Building a superpotential for the Cornell potential for bottom–charm mesons, one function at a time

In the continuum in three dimensions, H = −0.4∇² + V(r), in GeV and GeV⁻¹, for a reduced mass of 1.25, with V(r) = −0.25/r + 0.2r. Bound the lowest level E with ℓ = 0 and with ℓ = 1 by factorizing H. Errors are relative to the kinetic energy.

Bounds are rounded outwards (lower ones down, upper ones up). Errors come from the printed numbers, unless stated otherwise.

For ℓ = 0 and any φ(r), let A = d/dr − 1/r + φ. On reduced radial functions H = 0.4A†A + L, where L = V + 0.4(φ′ + 2φ/r − φ²), so E ≥ inf L (Barta), as A†A ≥ 0. If the solution of Au = 0 has a finite norm and energy, it gives the upper bound ⟨L⟩. Maximizing inf L is a convex problem. Of 32 candidate terms, each step adds the one that does best and can be rounded and proved in interval arithmetic, with near ties going to the shorter formula. A few of the others, picked by rank, are compared with it, using unrounded and uncertified optima. The tables give each step's bounds, L at a few radii, and the time to round and prove the lower bound. Errors are measured from the middle of the node count's interval.

1. Alone, √(0.5 + r) leaves an error of 9.1%. Using a constant instead would make it 4.4 times as large, and using 1/(5 + r) instead would make it 6.4 times as large. With φ = 0.55√(0.5 + r), L = −0.25/r − 0.0605 + 0.079r + 0.44√(0.5 + r)/r + 0.11/√(0.5 + r) ≥ 0.383, tightest at r ≈ 1.5. Here u = r exp(−11(0.5 + r)^(3/2)/30).
2. Adding r/√(25 + r²) removes 85% of the error. That gain would be 86% as large with r/(1 + r²), 71% with a constant and under 1% with 1/r. With φ = 0.442√(0.5 + r) + 0.5r/√(25 + r²), L = −0.25/r − 0.0390728 + 0.1218544r + 0.3536√(0.5 + r)/r + 0.0884/√(0.5 + r) − 0.1768r√(0.5 + r)/√(25 + r²) + 0.6/√(25 + r²) − 0.1r²/(25 + r²) − 0.2r²/(25 + r²)^(3/2) ≥ 0.4037, tightest at r ≈ 2.0. Here u = r exp(−221(0.5 + r)^(3/2)/750 − 0.5√(25 + r²)).
3. Adding √r removes 80% of the error. That gain would be 99.7% as large with 1/(0.5 + r), 96% with r/√(0.25 + r²) and 83% with r e^(−0.25r²). With φ = 0.452√(0.5 + r) + 0.6r/√(25 + r²) − 0.0396√r, φ′ = 0.226/√(0.5 + r) + 15/(25 + r²)^(3/2) − 0.0198/√r and L ≥ 0.40672, tightest at r ≈ 0.15, 0.69 and 2.2.
4. Adding r e^(−0.04r²) removes 54% of the error. That gain would be 74% as large with r/(25 + r²). With φ = 0.447√(0.5 + r) + 0.69r/√(25 + r²) − 0.026√r − 0.02488r e^(−0.04r²), φ′ = 0.2235/√(0.5 + r) + 17.25/(25 + r²)^(3/2) − 0.013/√r + 0.0009952(2r² − 25)e^(−0.04r²) and L ≥ 0.40712, tightest at r ≈ 1.1 and 2.7.
5. Adding r e^(−2r) removes 96% of the error. That gain would be 97% as large with r/√(4 + r²). With φ = 0.44363√(0.5 + r) + 0.6925r/√(25 + r²) − 0.0086√r − 0.036186r e^(−0.04r²) − 0.02496r e^(−2r), φ′ = 0.221815/√(0.5 + r) + 17.3125/(25 + r²)^(3/2) − 0.0043/√r + 0.00144744(2r² − 25)e^(−0.04r²) + 0.02496(2r − 1)e^(−2r) and L ≥ 0.407454, tightest at r ≈ 0.64, 1.7 and 3.2.

A validated node count gives 0.407466569 < E < 0.407466570, with a kinetic energy near 0.269.
step | lower | error | upper | error | L(0.2) | L(0.87) | L(1.6) | L(2.5) | L(4) | time
1 | 0.383 | 9.1% | 0.40826 | 0.29% | 0.677 | 0.407 | 0.384 | 0.405 | 0.478 | 20 ms
2 | 0.4037 | 1.4% | 0.407494 | 0.010% | 0.4339 | 0.4095 | 0.4043 | 0.4048 | 0.4232 | 70 ms
3 | 0.40672 | 0.28% | 0.407482 | 0.0057% | 0.40687 | 0.40679 | 0.40699 | 0.40695 | 0.4204 | 0.1 s
4 | 0.40712 | 0.13% | 0.40746724 | 0.00025% | 0.41099 | 0.40722 | 0.40734 | 0.40717 | 0.40972 | 0.2 s
5 | 0.407454 | 0.0047% | 0.407466584 | 5.4×10⁻⁶% | 0.407645 | 0.407462 | 0.407455 | 0.407462 | 0.407540 | 0.3 s

Refitting without one term multiplies the final unrounded error by ∞ (√(0.5 + r)), 470 (r/√(25 + r²)), 15 (√r), 61 (r e^(−0.04r²)) and 29 (r e^(−2r)). At step 4 the dual optimum (uncertified), the lowest-energy distribution that these terms can't rule out, puts probabilities 0.0031, 0.6040 and 0.3929 at r ≈ 0.0590, 1.02 and 2.72. Its ⟨r⟩ ≈ 1.68 and ⟨V⟩ ≈ 0.140 compare with the true 1.69 and 0.139.

For ℓ = 1, L = V + 0.4(φ′ + 4φ/r − φ²).

1. Alone, √(0.5 + r) leaves an error of 9.6%. Using a constant instead would make it 3.0 times as large, and using 1/(10 + r) instead would make it 3.9 times as large. With φ = 0.5√(0.5 + r), L = −0.25/r − 0.05 + 0.1r + 0.8√(0.5 + r)/r + 0.1/√(0.5 + r) ≥ 0.711, tightest at r ≈ 2.5. Here u = r² exp(−(0.5 + r)^(3/2)/3).
2. Adding r/(100 + r²) removes 96% of the error. That gain would be 99% as large with r e^(−0.01r²). With φ = 0.264√(0.5 + r) + 16.76r/(100 + r²), L = −0.25/r − 0.0139392 + 0.1721216r + 0.4224√(0.5 + r)/r + 0.0528/√(0.5 + r) − 3.539712r√(0.5 + r)/(100 + r²) + 33.52/(100 + r²) − 125.76704r²/(100 + r²)² ≥ 0.7404, tightest at r ≈ 1.6 and 3.4. Here u = r² (100 + r²)^(−8.38) exp(−0.176(0.5 + r)^(3/2)).
3. Adding r e^(−0.25r²) removes 56% of the error. That gain would be 78% as large with e^(−0.1r). With φ = 0.232√(0.5 + r) + 18.73r/(100 + r²) + 0.0158r e^(−0.25r²), φ′ = 0.116/√(0.5 + r) − 18.73(10 + r)(r − 10)/(100 + r²)² + 0.0079(2 − r²)e^(−0.25r²) and L ≥ 0.74114, tightest at r ≈ 1.1 and 3.2.

A validated node count gives 0.7417322 < E < 0.7417323, with a kinetic energy near 0.320.
step | lower | error | upper | error | L(0.7) | L(1.7) | L(2.6) | L(3.6) | L(5) | time
1 | 0.711 | 9.6% | 0.7438 | 0.65% | 1.006 | 0.738 | 0.712 | 0.740 | 0.818 | 10 ms
2 | 0.7404 | 0.42% | 0.741759 | 0.0084% | 0.7591 | 0.7405 | 0.7411 | 0.7405 | 0.7522 | 50 ms
3 | 0.74114 | 0.19% | 0.741752 | 0.0062% | 0.74253 | 0.74124 | 0.74116 | 0.74126 | 0.75031 | 0.1 s

At step 3 the dual optimum (uncertified), the lowest-energy distribution that these terms can't rule out, puts probabilities 0.18, 0.10 and 0.72 at r ≈ 1.10, 2.48 and 3.08. Its ⟨r⟩ ≈ 2.66 and ⟨V⟩ ≈ 0.423 compare with the true 2.65 and 0.422.

These factorizations alone put the excitation energy between 0.33367 and 0.33430.